Sums of squares for the gap of a qutrit chain with a matrix-product ground state

On an infinite chain with the states |0⟩, |1⟩, |2⟩, Ω has amplitudes ⋯A(s₁)A(s₂)⋯, where
A(0) = [[1,−2], [0,−1]]
A(1) = [[0,1], [1,1]]
A(2) = [[0,1], [1,−1]]
In H = Σhᵢ, each h projects 2 adjacent sites on the kernel of their density matrix in Ω. Bound the bulk gap Δ.

All bounds are rounded outwards (lower ones down, upper ones up). The percentage width comes from the printed bounds, as does the percentage after “at least”, which is rounded down.

The entries of A(s₁)A(s₂) give the 2-site states that occur in Ω:
(1,1): |00⟩ − 2|01⟩ − 2|02⟩ + |11⟩ + |12⟩ + |21⟩ + |22⟩
(1,2): −|01⟩ + 3|02⟩ − |10⟩ + |11⟩ − |12⟩ − |20⟩ + |21⟩ − |22⟩
(2,1): −|01⟩ − |02⟩ + |10⟩ + |11⟩ + |12⟩ + |20⟩ − |21⟩ − |22⟩
(2,2): |00⟩ − |01⟩ + |02⟩ − 3|10⟩ + 2|11⟩ − |20⟩ + 2|22⟩
They span 4 of 9 dimensions. Products of length 2 span all 2×2 matrices and 3 sites have exactly 4 zero-energy states. So on any longer stretch those differ only by their end indices, and Ω is the infinite chain's only one. The range of h is the orthogonal complement, spanned by these orthogonal vectors (squared norms in brackets):
φ₁ = |00⟩ − |12⟩ + |20⟩ (3)
φ₂ = |00⟩ + |01⟩ + |10⟩ + |11⟩ − |20⟩ (5)
φ₃ = 2|00⟩ + |01⟩ + |02⟩ − |10⟩ − |11⟩ + 3|12⟩ + |20⟩ + |21⟩ − |22⟩ (20)
φ₄ = 2|00⟩ − |01⟩ − 2|02⟩ − 2|10⟩ − 2|11⟩ − |12⟩ − 3|20⟩ − 2|21⟩ − 3|22⟩ (40)
φ₅ = 2|00⟩ − 3|01⟩ + 3|02⟩ + 3|10⟩ − 3|11⟩ + |12⟩ − |20⟩ − 3|21⟩ + 3|22⟩ (60)

The transfer map E(X) = ΣA(s)XA(s)ᵀ is [[1,−2,−2,6], [0,−1,2,2], [0,2,−1,2], [2,0,0,3]] on X₁₁,X₁₂,X₂₁,X₂₂. From (x + 3)(x − 5)(x² − 5) = 0 its top eigenvalue is λ = 5, with left eigenvector L = [[2,−1], [−1,4]] and right R = [[2,1], [1,2]]. The next in modulus is −3, so the correlation length is 1.96.

Upper bound. Superpose, with phases zˣ = e^(ikx), the states in which site x has B in place of A, where B(0) = 3e₁₁ + e₂₁, B(1) = e₁₂ + e₂₂, B(2) = 4e₂₂ in matrix units eᵢⱼ. A term of H feels only the copies with B under it, and each φ contributes:
φ | N = ⟨φ|BA + zAB⟩ | tr(N†LNR)/‖φ‖²
φ₁ | (2+2z)e₁₁ + (−5−4z)e₁₂ + ze₂₁ + (−5−4z)e₂₂ | 100 + (278/3) cos k
φ₂ | (4+z)e₁₁ − 3e₁₂ + (2+z)e₂₁ + (3+z)e₂₂ | 218/5 + 24 cos k
φ₃ | (8+2z)e₁₁ + (−9−z)e₁₂ + (4−4z)e₂₁ + (−1+9z)e₂₂ | 211/5 + (57/5) cos k
φ₄ | (3−3z)e₁₁ + (−20−3z)e₁₂ + (−21−16z)e₂₁ + (10+13z)e₂₂ | 2993/20 + 123 cos k
φ₅ | (4+4z)e₁₁ + (−19−11z)e₁₂ + 8ze₂₁ + (−31−23z)e₂₂ | 804/5 + (412/3) cos k
The sum 1985/4 + (1942/5) cos k, over λ²tr(LR) = 250, is the energy per site: 2157/5000 at k = π. Less their component −7/25 along Ω, copies 0,1,2,3 sites apart overlap by 2051/625, −219/625, 121/625, −519/3125, and the Fourier sum of all overlaps is the squared norm per site, 3276/625. So Δ ≤ 0.0824. The single mode Σₓe^(ikx)(Oₓ − ⟨O⟩)Ω with O = |2⟩⟨1| and k = π gives 0.375. Optimizing B on 1, 2, 3, 4, 5 sites (8, 24, 72, 216, 648 parameters, 2 s) gives Δ ≤ 0.0786, 0.0749, 0.0745, 0.0745, 0.0745 at k = π.

Lower bounds. Let εₘ be the least nonzero level of m consecutive terms with open ends. Terms more than 1 apart commute, so their products are ≥ 0, and ‖h‖ ≤ 1. Squaring the block and adding its translates, as Knabe did, then gives Δ ≥ (mεₘ − 1)/(m − 1), which no length below makes positive. More flexibly, a semidefinite program makes Σᵢⱼhᵢhⱼ/(m − |i − j|) − γΣhᵢ/m + Y⊗1 − 1⊗Y ≥ 0 on the block, where Y acts on the excited states of m − 1 terms, within each class of strings that they connect. Over all translates Y cancels and only distant products are missing, so H² ≥ γH and Δ ≥ γ.
m | largest matrix | εₘ ≥ | unknowns in Y | γ | seconds
2 | 27 | 0.1380 | 15 | fails (≈ −0.26) | 0.01
3 | 81 | 0.1318 | 276 | 0.0556 | 0.09
4 | 243 | 0.1173 | 3003 | 0.0717 | 8

What mattered at m = 3. Each version of that inequality is limited by a worst block state (uncertified), whose products at distance 0, 1, … add up to about the best γ, in units of its energy. With Y = 0 it has 34, 51, 15% of its energy on successive terms, whereas Y forces equal shares.
version | products by distance | γ
Y = 0 | 1.000, −1.307, 0.014 | none
no products beyond distance 1 | 1.000, −1.179 | none
full | 1.0000, −0.9808, 0.0365 | 0.0556

So 0.0717 ≤ Δ ≤ 0.0745, a width of 3.8% of the upper bound. The level ε₄ exceeds Δ by at least 57%. A ring of 9 sites has gap 0.106 (uncertified), but these bounds are for the infinite chain.